A donor in a flat parabolic wire

The confinement has ω_x = 0.1. In effective atomic units and without spin, H = ½p² + 0.005x² − 1/r. Enclose E, the lowest level with even parity under x → −x and odd parity under y → −y, in the 2D continuum.

Bounds, including intermediate ones, are rounded outwards (lower ones down, upper ones up), and each ε up to which W ≥ 0 is proved is rounded down. Gaps and percentages come from the printed numbers.

Expanded, H = H₀ − 1/r with H₀ = ½p² + 0.005x². Its normal modes have Ω = 0.1 along x, and motion along y is free. So its spectrum in the sector starts at E₀ = 0.05.

Dropping the harmonic terms leaves the Coulomb level n = 3/2, so E ≥ −2/9. Giving 0.49p² to the attraction puts its level n = 3/2 at −(2/9)/0.98. Then H₀ − 0.49p² starts at 0.05·√0.02 ≥ 0.0070. Together, E ≥ −0.2198. From above, the trial function r e^(−λr) with n, abs(m) = 3/2, 1 has ⟨H⟩ = 0.5λ² − (2/3)λ + 0.00625/λ², and λ = 0.7 gives E ≤ −0.2089.

To prove E ≥ ε, show that H − ε has no negative eigenvalue. For a share t of the kinetic energy, write H − ε = [t(p² + λ²)/2 − 1/r] + W. The bracket is diagonal in the Sturmians, which are Coulomb functions with the common exponent λ and ⟨1/r⟩ = 1. Its entries are tλn − 1, with n = radial nodes + |m| + ½, so only the first few are negative. If W ≥ 0, then W ≥ WP(PWP)⁻¹PW for any projector P (Aronszajn), and with P on a few Sturmians that leaves a finite matrix. For one function φ, with w = ⟨s, Wφ⟩ on each Sturmian s, the determinant changes sign, so that one negative eigenvalue is lifted, if ⟨φ, Wφ⟩ + Σw²/(tλn − 1) < 0. Sturmians left out of a table have w = 0.

Take t = 0.91, λ = 0.7 and ε = −0.2108. Then H₀ − 0.455p² starts at 0.05·√0.09 ≥ 0.015000. That is at least ε + tλ²/2 = 0.01215, so W ≥ 0. For the single Sturmian φ with n, abs(m) = 3/2, 1,
  Wφ = [0.0945/r − 0.0342 + 0.005x²]φ.
The table has each operator's element between s and φ at λ = 1. By scaling, w is their sum with the weights −0.0342/0.7 ≈ −0.048857 and 0.005/0.7³ ≈ 0.014577, plus 0.0945 for s = φ.
s (n, abs(m)) | overlap | x² | w | tλn − 1 | w²/(tλn − 1)
3/2, 1 | 3/2 | 15/8 | 0.04855 | −0.0445 | −0.05297
5/2, 1 | −√3/2 | −15√3/8 | −0.005029 | 0.5925 | 4.3e-5
7/2, 1 | 0 | 15√6/16 | 0.03347 | 1.2295 | 9.111e-4
7/2, 3 | 0 | 21√10/16 | 0.06050 | 1.2295 | 0.002977
9/2, 1 | 0 | −3√10/16 | −0.008643 | 1.8665 | 4.0e-5
9/2, 3 | 0 | −3√70/16 | −0.02287 | 1.8665 | 2.8e-4
The last column and ⟨φ, Wφ⟩ = 0.04855 add up to −1.7e-4 < 0. That lifts the bracket's only negative entry, so E ≥ −0.2108.

Now P takes all Sturmians with n ≤ N. The upper bound is Rayleigh–Ritz's in the same shells, with its own λ, and both are checked in interval arithmetic.
N | functions | λ | t | lower | upper | gap/binding | seconds, given λ
3/2 | 1 | 0.75 | 0.82 | −0.21062 | −0.2089 | 0.0066 | 0.02
5/2 | 2 | 0.65 | 0.9996 | −0.21026 | −0.20920 | 0.0041 | 0.02
7/2 | 4 | 0.75 | 0.82 | −0.210136 | −0.210080 | 2.2e-4 | 0.02
11/2 | 9 | 0.75 | 0.82 | −0.2101205 | −0.2101179 | 1.0e-5 | 0.02
15/2 | 16 | 0.75 | 0.82 | −0.21011934 | −0.21011906 | 1.1e-6 | 0.02
21/2 | 30 | 1 | 0.49 | −0.2101191793 | −0.2101191768 | 9.6e-9 | 0.01
The binding energy obeys 0.2601191768 ≤ E₀ − E ≤ 0.2601191793, and relative gaps use its lower end. The earlier lower bounds fall short of the best upper one by 4.7% (free atom), 3.7% (shared kinetic energy) and 0.26% (one-function projection). For a host like GaAs (mass 0.067, permittivity 12.5) the energy unit is 11.7 meV, so this level lies about 3.04 meV below E₀.

Perturbation theory from −2/9 adds 9/640 at first order, and −0.001413 (|m| = 1) and −0.001791 (|m| = 3) at second order. Its total, −0.21136, is below the best lower bound by 0.48% of the binding energy.

At N = 7/2 and λ = 0.75, a small t leaves more Sturmians with tλn < 1, and a large t makes W ≥ 0 fail sooner:
t | 1/(tλ) | W ≥ 0 is proved up to ε = | lower
0.08 | 16.7 | 0.0254 | none found
0.2 | 6.67 | −0.0116 | none found
0.5 | 2.67 | −0.1053 | −0.21027
0.82 | 1.63 | −0.2095 | −0.210136
0.91 | 1.47 | −0.2410 | −0.2410

The best Ritz function's moments (uncertified), with the first trial's in brackets, are ⟨1/r⟩ ≈ 0.463 (0.467), ⟨x²⟩ ≈ 2.16 (2.55) and ⟨y²⟩ ≈ 7.86 (7.65). The weights of abs(m) = 1 and 3 are 0.9972 and 0.0028.

Other levels, bounded the same way:
sector | level | lower | upper | level − E ≥ | ≤
even in x, even in y | 1 | −1.99907 | −1.99906 | −1.78896 | −1.78894
odd in x, even in y | 1 | −0.18765 | −0.18763 | 0.02246 | 0.02249
odd in x, odd in y | 1 | −0.00127 | −0.00126 | 0.20884 | 0.20886

The sector's lowest level of H + gx² is concave in g, and its slope is the mean ⟨x²⟩. So the chords between lower bounds at ±g and E ≤ −0.2101191768 enclose that mean.
g | lower at g | lower at −g | mean ≥ | ≤
0.002 | −0.2059460332 | −0.2146020386 | 2.08 | 2.25
0.0001 | −0.2099039002 | −0.2103352227 | 2.1527 | 2.1605
0.00002 | −0.2100760627 | −0.2101623265 | 2.1557 | 2.1575